Density-matrix bounds for 1,2-dioxetanone (C₂H₂O₃) as the C1–O1 bond stretches, (6e, 6o)

The model geometry is Cs, with these bond lengths in Å: C1–O1 1.18; C1–C2 1.51; C1–O3 1.37; C2–O2 1.44; O2–O3 1.42; C2–H1, C2–H2 1.09. Angles: O2–C2–C1 86°, O1–C1–C2 140°, H1–C2–C1 116°. Dihedrals: H1–C2–C1–O3 113°, O2–C2–C1–O3 0°, O1–C1–C2–O2 180°. From there C1–O1 is set to r = 1.18, 1.4, 1.7, 2, 2.4 and 2.9 Å, the pieces moving rigidly. At each point H is the Coulomb Hamiltonian of 6 electrons in the 6 natural orbitals of a ¹A′ CASSCF/6-31G solution, with 16 inner orbitals (13 a′, 3 a″) kept full. This finite model is defined by its integrals in double precision, and its lower bounds say nothing about the continuum.

Orbitals at 1.18 Å (Cs labels; main atomic weights):
1 (a′): σ(C1–O1, C1–C2); C1 2s 29%, C2 2p 27%, O1 2p 24%
2 (a′): σ(C1–O1, C1–C2); O1 2p 42%, C1 2p 36%
3 (a″): π(C1–O1); O1 2p 66%, C1 2p 32%
4 (a″): π*(C1–O1); C1 2p 57%, O1 2p 33%
5 (a′): σ*(C1–O1, C1–C2); C1 2s 41%, O1 2p 16%, C2 2p 14%
6 (a′): σ*(C1–O1, C1–C2); C1 2p 44%, C2 2p 22%

E(r) is H's lowest singlet eigenvalue, in millihartree (mEh) from −301.188 hartree. The correlation energy will mean its depth below the restricted Hartree–Fock solution of H that is reached from Φ, the closed-shell determinant of these orbitals with most weight in that state. How do the lower bounds hold up along this path, and do MP2 or coupled cluster fall below them?

Energy bounds are rounded outwards (lower ones down, upper ones up), and MP2, CCSD and CCSD(T) energies towards E. The bounds' gaps, and the percentages that follow, come from the printed numbers.

⟨H⟩ is linear in the one- and two-electron density matrices (the moments), so its minimum under conditions that every state obeys is a lower bound, here certified in interval arithmetic. The minimizing moments are called the optimum. With annihilators a, occupations n = a†a and their total N, ⟨B†B⟩ ≥ 0 for any linear combination B of monomials aa (D), a†a† (Q) or a†a (G). For aaa (T1) or a†aa (T2), the three-electron terms cancel in ⟨B†B + BB†⟩ ≥ 0. The moments are spin-invariant, and obey the sum rules ⟨X(N − 6)⟩ = ⟨XS_z⟩ = 0 for X = 1 or a†a.

Full CI gives the trial state Ψ (¹A′), which is numerically exact, so the gaps below are the lower bounds' own slack.
r | natural occupations | weight of Φ | correlation energy | E ≤
1.18 Å | 1.98 1.98 1.94 0.06 0.02 0.02 | 0.95 | 92.2 | −93.070
1.4 Å | 1.98 1.96 1.90 0.11 0.05 0.02 | 0.92 | 120 | −64.506
1.7 Å | 1.98 1.89 1.80 0.20 0.11 0.02 | 0.85 | 145 | 27.131
2 Å | 1.98 1.76 1.61 0.39 0.25 0.02 | 0.71 | 131 | 98.36
2.4 Å | 1.98 1.44 1.22 0.78 0.56 0.02 | 0.42 | 119 | 140.209
2.9 Å | 1.98 1.18 1.05 0.95 0.82 0.02 | 0.26 | 123 | 150.817

Lower bounds, with each gap as a share of the correlation energy:
r | DQ | DQG | DQG+T1 | DQG+T1+T2
1.18 Å | −324 (250%) | −99.00 (6.4%) | −94.403 (1.4%) | −93.265 (0.21%)
1.4 Å | −403 (282%) | −73.45 (7.5%) | −67.35 (2.4%) | −65.163 (0.55%)
1.7 Å | −482 (351%) | 12.31 (10%) | 21.59 (3.8%) | 25.177 (1.3%)
2 Å | −571 (511%) | 81.25 (13%) | 91.78 (5.0%) | 95.27 (2.4%)
2.4 Å | −679 (688%) | 129.02 (9.4%) | 136.93 (2.8%) | 138.907 (1.1%)
2.9 Å | −771 (749%) | 145.06 (4.7%) | 150.001 (0.66%) | 150.653 (0.13%)
mean seconds | 0.05 | 0.08 | 0.1 | 0.6

Next is the DQG optimum, uncertified. An eigenvalue is the least value of a condition's mean square over B with coefficients of norm 1 (– if above −10⁻⁵).
r | DQG gap | largest difference from Ψ's occupations | T1 eigenvalue | T2 eigenvalue | gap closed by T1
1.18 Å | 5.93 | 0.0058 | −0.0047 | −0.0062 | 78%
1.4 Å | 8.944 | 0.011 | −0.0070 | −0.0098 | 68%
1.7 Å | 14.821 | 0.016 | −0.017 | −0.026 | 63%
2 Å | 17.11 | 0.052 | −0.028 | −0.047 | 62%
2.4 Å | 11.189 | 0.078 | −0.053 | −0.081 | 71%
2.9 Å | 5.757 | 0.072 | −0.069 | −0.11 | 86%

At 1.18 Å, Ψ has the leading weights |222000⟩ 0.950, |220200⟩ 0.023, |211110⟩ 0.0049 (digits are occupations of that point's natural orbitals, in order). The DQG optimum violates T1, for example on orbitals 1 [σ(C1–O1, C1–C2)], 3 [π(C1–O1)] and 4 [π*(C1–O1)]. For B = a₄↑a₃↑a₁↑ (braces are anticommutators), {B†, B} = n₁↑n₃↑n₄↑ + (1−n₁↑)(1−n₃↑)(1−n₄↑) = 1 − n₁↑ − n₃↑ − n₄↑ + n₁↑n₃↑ + n₁↑n₄↑ + n₃↑n₄↑ has the mean 0.0002 in Ψ, but −0.0015 in that optimum. Alone, this inequality gives E ≥ −98.80, closing 3.4% of the gap.

That optimum also violates T2, for example on orbitals 1, 2 [σ(C1–O1, C1–C2)], 4 [π*(C1–O1)] and 5, 6 [σ*(C1–O1, C1–C2)]. Take B₁ = a†₄↓a₆↑a₁↑ and B₂ = a†₄↓a₅↑a₂↑.
rounded mean of | Ψ | DQG
{B₁†, B₁} = n₁↑(1−n₄↓)n₆↑ + (1−n₁↑)n₄↓(1−n₆↑) = n₄↓ − n₁↑n₄↓ + n₁↑n₆↑ − n₄↓n₆↑ | 0.0060 | 0.0090
{B₂†, B₂} = n₂↑(1−n₄↓)n₅↑ + (1−n₂↑)n₄↓(1−n₅↑) | 0.0056 | 0.0026
{B₁†, B₂} = [(1−n₄↓) + n₄↓]a†₁↑a†₆↑a₅↑a₂↑ = a†₁↑a†₆↑a₅↑a₂↑ | −0.0053 | −0.0059
In the last column the cross term's size exceeds the Cauchy–Schwarz limit √(0.0090×0.0026) = 0.0048. For B = B₁ + 2B₂, ⟨B†B + BB†⟩ = 0.0090 + 4×0.0026 − 4×0.0059 = −0.0042, against 0.0072 in Ψ. Alone, this 2×2 block gives E ≥ −98.93, closing 1.2% of the gap.

At 2 Å, where the DQG gap is largest in mEh, Ψ has the leading weights |222000⟩ 0.707, |220200⟩ 0.116, |211110⟩ 0.076. The DQG optimum violates T2, for example on orbitals 2 [σ(C1–O1)], 4 [π*(C1–O1)] and 5 [σ*(C1–O1)]. Take B₁ = a†₂↓a₅↑a₂↑ and B₂ = a†₄↓a₅↑a₄↑.
rounded mean of | Ψ | DQG
{B₁†, B₁} = n₂↑(1−n₂↓)n₅↑ + (1−n₂↑)n₂↓(1−n₅↑) = n₂↓ − n₂↑n₂↓ + n₂↑n₅↑ − n₂↓n₅↑ | 0.032 | 0.016
{B₂†, B₂} = n₄↑(1−n₄↓)n₅↑ + (1−n₄↑)n₄↓(1−n₅↑) | 0.004 | −0.002
{B₁†, B₂} = [n₅↑ + (1−n₅↑)]a†₂↑a†₄↓a₄↑a₂↓ = a†₂↑a†₄↓a₄↑a₂↓ | 0.005 | 0.019
The last column's −0.002 for B₂ is already impossible, and the cross term makes it worse. For B = B₁ − B₂, ⟨B†B + BB†⟩ = 0.016 − 0.002 − 2×0.019 = −0.024, against 0.026 in Ψ. Alone, this 2×2 block gives E ≥ 81.94, closing 4.0% of the gap.

That optimum also violates T1, for example on orbitals 2 [σ(C1–O1)], 3 [π(C1–O1)] and 4 [π*(C1–O1)]. Take B₁ = a₄↑a₃↑a₂↓ and B₂ = a₄↓a₃↑a₂↑.
rounded mean of | Ψ | DQG
{B₁†, B₁} = n₂↓n₃↑n₄↑ + (1−n₂↓)(1−n₃↑)(1−n₄↑) = 1 − n₂↓ − n₃↑ − n₄↑ + n₂↓n₃↑ + n₂↓n₄↑ + n₃↑n₄↑ | 0.033 | 0.020
{B₂†, B₂} = n₂↑n₃↑n₄↓ + (1−n₂↑)(1−n₃↑)(1−n₄↓) | 0.004 | −0.003
{B₁†, B₂} = [n₃↑ + (1−n₃↑)]a†₂↓a†₄↑a₄↓a₂↑ = a†₂↓a†₄↑a₄↓a₂↑ | 0.005 | 0.019
The last column's −0.003 for B₂ is already impossible, and the cross term makes it worse. For B = B₁ − B₂, ⟨B†B + BB†⟩ = 0.020 − 0.003 − 2×0.019 = −0.021, against 0.027 in Ψ. Alone, this 2×2 block gives E ≥ 81.91, closing 3.9% of the gap.

At 2.9 Å, Ψ has the leading weights |222000⟩ 0.255, |211110⟩ 0.229, |220200⟩ 0.215. The DQG optimum violates T2, for example on orbitals 2 [σ(C1–O1)], 3 [π(C1–O1)], 4 [π*(C1–O1)] and 5 [σ*(C1–O1)]. Take B₁ = a†₃↓a₄↑a₂↑ and B₂ = a†₂↓a₅↑a₂↑.
rounded mean of | Ψ | DQG
{B₁†, B₁} = n₂↑(1−n₃↓)n₄↑ + (1−n₂↑)n₃↓(1−n₄↑) = n₃↓ − n₂↑n₃↓ + n₂↑n₄↑ − n₃↓n₄↑ | 0.369 | 0.469
{B₂†, B₂} = n₂↑(1−n₂↓)n₅↑ + (1−n₂↑)n₂↓(1−n₅↑) | 0.155 | 0.020
{B₁†, B₂} = −[n₂↑ + (1−n₂↑)]a†₂↓a†₄↑a₅↑a₃↓ = −a†₂↓a†₄↑a₅↑a₃↓ | 0.237 | 0.169
In the last column the cross term's size exceeds the Cauchy–Schwarz limit √(0.469×0.020) = 0.097. For B = B₁ − 2B₂, ⟨B†B + BB†⟩ = 0.469 + 4×0.020 − 4×0.169 = −0.127, against 0.041 in Ψ. Alone, this 2×2 block, the better of two tried, gives E ≥ 145.36, closing 5.2% of the gap.

MP2, CCSD (iterated from the CISD amplitudes) and CCSD(T) are floating-point values for the same H, on the restricted Hartree–Fock solution that Φ relaxes to. A – means that the method was not run, the reference being too poor, or did not converge. A ? means that the printed bounds do not decide. Unmarked values lie above E.
r | HOMO–LUMO gap (hartree) | MP2 | CCSD | CCSD(T)
1.18 Å | 0.85 | −75.6 | −92.38 | −92.76
1.4 Å | 0.65 | −42.9 | −62.1 | −63.56
1.7 Å | 0.53 | 88.7 | 36.5 | 27.57
2 Å | 0.52 | 196.5 | 111.1 | 98.16 ?
2.4 Å | 0.53 | 239.6 | – | –
2.9 Å | 0.51 | 256.2 | – | –
None of the values shown falls below a lower bound.

One point's lower bound and another's upper bound enclose E(2.9 Å) − E(1.18 Å), which the trial energies put at 243.887.
conditions | at least | at most | width over that
DQG | 145.06 − (−93.070) = 238.13 | 150.817 − (−99.00) = 249.817 | 4.8%
DQG+T1 | 150.001 − (−93.070) = 243.071 | 150.817 − (−94.403) = 245.22 | 0.88%
DQG+T1+T2 | 150.653 − (−93.070) = 243.723 | 150.817 − (−93.265) = 244.082 | 0.15%
DQG proves that 1.18 Å is the lowest of these points in this orbital space, whereas DQ cannot rule out 1.4 Å, 1.7 Å, 2 Å, 2.4 Å or 2.9 Å.